Four-photon Rabi model with a Kerr term: bounds on ⟨σz⟩

A doublet (σz = ±1, σ₊ = σ₋† = |↑⟩⟨↓|) couples to an untruncated oscillator a. In units of a's quantum,
H = a†a + 2.5σz + 0.2a†²a² + 0.08(a⁴ + a†⁴)(σ₊ + σ₋).
Enclose ⟨σz⟩ in the lowest of the states that H connects to |0,↓⟩ (no quanta).

Bounds are rounded outwards (lower ones down, upper ones up), and pivots are rounded down. Widths come from the printed numbers.

a⁴σ₊ annihilates |0,↓⟩, and a†⁴σ₊ and a†⁴σ₋ alternately generate |0,↓⟩, |4,↑⟩, |8,↓⟩, |12,↑⟩, |16,↓⟩, …. In this chain d(n) = ⟨n|H|n⟩ and β(n) = ⟨n−1|H|n⟩², counting sites from 0.
|8j,↓⟩: d(2j) = 8j − 2.5 + 0.2(8j)(8j−1) = 12.8j² + 6.4j − 2.5, β(2j) = 0.0064(8j)(8j−1)(8j−2)(8j−3).
|8j+4,↑⟩: d(2j+1) = (8j+4) + 2.5 + 0.2(8j+4)(8j+3) = 12.8j² + 19.2j + 8.9, β(2j+1) = 0.0064(8j+4)(8j+3)(8j+2)(8j+1).
Thus d = −2.5, 8.9, 16.7, 40.9, 61.5, 98.5, 131.9, 181.7, … and β = 0, 0.1536, 10.752, 76.032, 279.552, 744.192, 1632.1536, 3144.96, ….

The lowest state is a trial state for H + εσz, whose lowest level therefore obeys E(ε) ≤ E(0) + ε⟨σz⟩. So E(0) is needed from above, and E(±ε) from below. The state ψ = (200, −7, 1) has Σψ² = 40050 and Σdψ² = −100000 + 436.1 + 16.7 = −99547.2, and the links subtract 2(1400√0.1536 + 7√10.752) ≥ 1143.2, so ⟨H⟩ ≤ (−99547.2 − 1143.2)/40050 ≤ −2.5141. Its own value of σz, (−40000 + 49 − 1)/40050 ≈ −0.998, is no bound.

For ε = 0.05, d(2j) = 12.8j² + 6.4j − 2.55 and d(2j+1) = 12.8j² + 19.2j + 8.95. For any weight q > 0, a link can lower the energy by at most qψ(n)² + (β/q)ψ(n−1)², by a completed square. So H ≥ diag R, with R(n) = d(n) − q(n) − β(n+1)/q(n+1) and q(0) = 0. The weights q(2j) = 0.16(8j)(8j−1) and q(2j+1) = 0.16(8j+4)(8j+3) give
R(2j) = 12.8j² + 6.4j − 2.55 − 0.16(8j)(8j−1) − 0.04(8j+2)(8j+1) = 6.72j − 2.63,
R(2j+1) = 12.8j² + 19.2j + 8.95 − 0.16(8j+4)(8j+3) − 0.04(8j+6)(8j+5) = 6.72j + 5.83.
Beyond site 3, R(n) ≥ R(4) = 10.81 ≥ x = −2.5643, so there the pivots of H − x, eliminated inwards by p(n) = d(n) − x − β(n+1)/p(n+1), are at least q(n). From q(4) = 38.4, rounding down:
p(3): 43.5143 − 279.552/38.4 → 36.2343
p(2): 19.2143 − 76.032/36.2343 → 17.1159
p(1): 11.5143 − 10.752/17.1159 → 10.8861
p(0): 0.0143 − 0.1536/10.8861 → 0.0001
All are positive, so E(0.05) ≥ −2.5643.

For ε = −0.05, d(2j) = 12.8j² + 6.4j − 2.45 and d(2j+1) = 12.8j² + 19.2j + 8.85. The same q gives R(2j) = 6.72j − 2.53 and R(2j+1) = 6.72j + 5.73. Beyond site 3, R(n) ≥ R(4) = 10.91 ≥ x = −2.4645, and from q(4) = 38.4:
p(3): 43.3145 − 279.552/38.4 → 36.0345
p(2): 19.2145 − 76.032/36.0345 → 17.1045
p(1): 11.3145 − 10.752/17.1045 → 10.6858
p(0): 0.0145 − 0.1536/10.6858 → 0.0001
So E(−0.05) ≥ −2.4645.

Hence ⟨σz⟩ ≥ (−2.5643 + 2.5141)/0.05 = −1.004 (which is trivial) and ⟨σz⟩ ≤ (−2.5141 + 2.4645)/0.05 = −0.992. With more digits in the energies:
last site kept | ε | lower | upper | width/range of σz
1 | ±0.1 | −1.013 | −0.981 | 0.016
1 | ±0.01 | −1.16 | −0.83 | 0.17
1 | ±0.001 | −2.58 | 0.59 | 1.6
3 | ±0.1 | −0.99758 | −0.99714 | 2.2e-4
3 | ±0.01 | −0.9991 | −0.9956 | 0.0018
3 | ±0.001 | −1.015 | −0.980 | 0.018
9 | ±0.1 | −0.997409 | −0.997310 | 5.0e-5
9 | ±0.01 | −0.9973651 | −0.9973552 | 5.0e-6
9 | ±0.001 | −0.9973612 | −0.9973591 | 1.1e-6

The curvature −E″(0) ≈ 9.8e-4 adds about 9.8e-4|ε| to the width at small ε, while errors in the energies are divided by |ε|. From the row with last site 9 and ε = ±0.001, −0.9973612 ≤ ⟨σz⟩ ≤ −0.9973591.